The order of the low levels of BeH₃⁵⁺ (T shape, R = 1.25 bohr)

Two electrons move in the continuum around fixed nuclei: H(1), H(2) and H(3) are each a distance R from Be, with H(1) and H(2) opposite and H(3) at right angles to them, where R = 1.25. In atomic units Ĥ = h₁ + h₂ + 1/r₁₂, with h = −∇²/2 − 4/r_Be − 1/r_H(1) − 1/r_H(2) − 1/r_H(3). Energies omit the nuclear repulsion, 3·4/1.25 + 2·1/1.768 + 1/2.5 ≈ 11.131. The point group is C2v, with Be at (0, 0, −0.18), H(1) at (0, 1.25, −0.18), H(2) at (0, −1.25, −0.18) and H(3) at (0, 0, 1.07). Levels are numbered 1¹A₁, 2¹A₁, … in each sector. How much of their order can be proved?

Bounds are rounded outwards (lower ones down, upper ones up). Gaps come from the printed numbers.

The states of h below −1.16 are counted by the eigenvalues above 1 of its Birman–Schwinger kernel. Expanding that in 2024 Sturmians, with a bound on the rest, shows that eigenvalue number 31 is at most 0.953, so there are only 30: 13×a₁ + 7×b₂ + 7×b₁ + 3×a₂. Gaussian orbitals |i⟩ approximate those, and 3×b₂ + 6×a₁ + 3×b₁ + a₂ more allow for correlation. Bounds on their residuals prove h ≥ Σ eᵢ|i⟩⟨i| − 1.16(1 − P), where P projects on all 43. These are the main ones used below, with their radius about the centre of charge, their mean inverse distance from each kind of centre (which shows where they sit) and their e:

orbital | √⟨r²⟩ | ⟨1/r_Be⟩ | ⟨1/r_H(1)⟩ | ⟨1/r_H(3)⟩ | e
1a₁ | 0.465 | 4.00 | 0.80 | 0.81 | −10.408
2a₁ | 1.15 | 1.15 | 0.69 | 1.40 | −4.563
1b₂ | 1.18 | 1.09 | 1.02 | 0.68 | −4.559
3a₁ | 1.38 | 1.12 | 0.86 | 0.57 | −3.994
1b₁ | 1.2 | 1.14 | 0.68 | 0.71 | −3.988
4a₁ | 1.6 | 0.77 | 0.78 | 0.79 | −2.896
2b₂ | 1.8 | 0.66 | 0.62 | 0.68 | −2.547
5a₁ | 1.8 | 0.70 | 0.55 | 0.72 | −2.435
1a₂ | 1.9 | 0.64 | 0.62 | 0.52 | −2.433

Without repulsion a configuration has its bare energy, the sum of its e. A state with an electron outside P is only known to lie above −10.408 − 1.16 = −11.568, a ceiling on every bound from these orbitals. Bazley's projection restores part of the repulsion: by Cauchy–Schwarz, 1/r₁₂ is at least the operator that is (Q r₁₂ Q)⁻¹ on a set Q of configurations and 0 elsewhere, so that replacement lowers every level. Here Q holds all 1849 products, and the true Ĥ in the same space gives upper bounds (29 s). Each gap is relative to the level's distance below the one-electron ion at −10.405.

level | leading configuration (uncertified) | its bare energy | lower | upper | gap
1¹A₁ | (1a₁)² 98% | −10.408 − 10.408 = −20.816 | −18.666 | −18.456 | 2.6%
1³A₁ | 1a₁ 2a₁ 97% | −10.408 − 4.563 = −14.971 | −14.091 | −14.073 | 0.49%
1³B₂ | 1a₁ 1b₂ 98% | −10.408 − 4.559 = −14.967 | −14.044 | −14.027 | 0.47%
2¹A₁ | 1a₁ 2a₁ 96% | −10.408 − 4.563 = −14.971 | −13.961 | −13.905 | 1.6%
1¹B₂ | 1a₁ 1b₂ 96% | −10.408 − 4.559 = −14.967 | −13.950 | −13.914 | 1.0%
2³A₁ | 1a₁ 3a₁ 97% | −10.408 − 3.994 = −14.402 | −13.557 | −13.540 | 0.54%
1³B₁ | 1a₁ 1b₁ 97% | −10.408 − 3.988 = −14.396 | −13.456 | −13.438 | 0.59%
3¹A₁ | 1a₁ 3a₁ 94% | −10.408 − 3.994 = −14.402 | −13.453 | −13.404 | 1.6%
1¹B₁ | 1a₁ 1b₁ 95% | −10.408 − 3.988 = −14.396 | −13.359 | −13.323 | 1.2%
3³A₁ | 1a₁ 4a₁ 97% | −10.408 − 2.896 = −13.304 | −12.611 | −12.591 | 0.91%
4¹A₁ | 1a₁ 4a₁ 94% | −10.408 − 2.896 = −13.304 | −12.592 | −12.564 | 1.3%
2³B₂ | 1a₁ 2b₂ 97% | −10.408 − 2.547 = −12.955 | −12.348 | −12.332 | 0.83%
2¹B₂ | 1a₁ 2b₂ 96% | −10.408 − 2.547 = −12.955 | −12.344 | −12.325 | 0.99%
1³A₂ | 1a₁ 1a₂ 96% | −10.408 − 2.433 = −12.841 | −12.248 | −12.232 | 0.88%
1¹A₂ | 1a₁ 1a₂ 96% | −10.408 − 2.433 = −12.841 | −12.245 | −12.228 | 0.93%
4³A₁ | 1a₁ 5a₁ 95% | −10.408 − 2.435 = −12.843 | −12.230 | −12.211 | 1.1%
5¹A₁ | 1a₁ 5a₁ 86% | −10.408 − 2.435 = −12.843 | −12.215 | −12.194 | 1.2%

The same calculation puts every other level at −12.182 or above, so exactly 9·1 + 8·3 = 33 states lie lower, counting each level's spin and spatial degeneracy. The proved order is 1¹A₁ < 1³A₁ < 1³B₂ < {2¹A₁, 1¹B₂} < 2³A₁ < {1³B₁, 3¹A₁} < 1¹B₁ < {3³A₁, 4¹A₁} < {2³B₂, 2¹B₂} < {1³A₂, 1¹A₂, 4³A₁, 5¹A₁}, with chains of overlapping enclosures in braces. Within braces, 1³A₂ lies below 4³A₁ and 5¹A₁; 1¹A₂ lies below 5¹A₁.

Separate Temple–Lehmann bounds with correlated Gaussians narrow 1¹A₁ to [−18.4688539, −18.4688232], 1³A₁ to [−14.077241, −14.076488], 1³B₂ to [−14.0292856, −14.0292036], 2¹A₁ to [−13.91373, −13.91305] and 3¹A₁ to [−13.4139, −13.4127]. That sharpens the order to 1¹A₁ < 1³A₁ < 1³B₂ < 1¹B₂ < 2¹A₁ < 2³A₁ < 1³B₁ < 3¹A₁ < 1¹B₁ < {3³A₁, 4¹A₁} < {2³B₂, 2¹B₂} < {1³A₂, 1¹A₂, 4³A₁, 5¹A₁}. Within braces, 1³A₂ lies below 4³A₁ and 5¹A₁; 1¹A₂ lies below 5¹A₁.

Where one configuration makes up at least half of both a triplet and a singlet of the same symmetry, the best of these enclosures test Hund's rule. The means are those of the pure configuration in each spin:

configuration | levels | ⟨r₁₂⟩ | ⟨1/r₁₂⟩ | singlet − triplet | lower level
1a₁ 2a₁ | 1³A₁, 2¹A₁ | 1.25, 1.19 | 0.932, 1.14 | [0.162758, 0.164191] | triplet
1a₁ 1b₂ | 1³B₂, 1¹B₂ | 1.21, 1.12 | 0.977, 1.14 | [0.0792036, 0.1152856] | triplet
1a₁ 3a₁ | 2³A₁, 3¹A₁ | 1.32, 1.27 | 0.889, 1.08 | [0.1261, 0.1443] | triplet
1a₁ 1b₁ | 1³B₁, 1¹B₁ | 1.19, 1.10 | 1.00, 1.19 | [0.079, 0.133] | triplet
1a₁ 4a₁ | 3³A₁, 4¹A₁ | 1.58, 1.57 | 0.738, 0.777 | [−0.001, 0.047] | undecided
1a₁ 2b₂ | 2³B₂, 2¹B₂ | 1.78, 1.78 | 0.651, 0.664 | [−0.012, 0.023] | undecided
1a₁ 1a₂ | 1³A₂, 1¹A₂ | 1.81, 1.81 | 0.638, 0.646 | [−0.013, 0.020] | undecided
1a₁ 5a₁ | 4³A₁, 5¹A₁ | 1.80, 1.79 | 0.663, 0.700 | [−0.004, 0.036] | undecided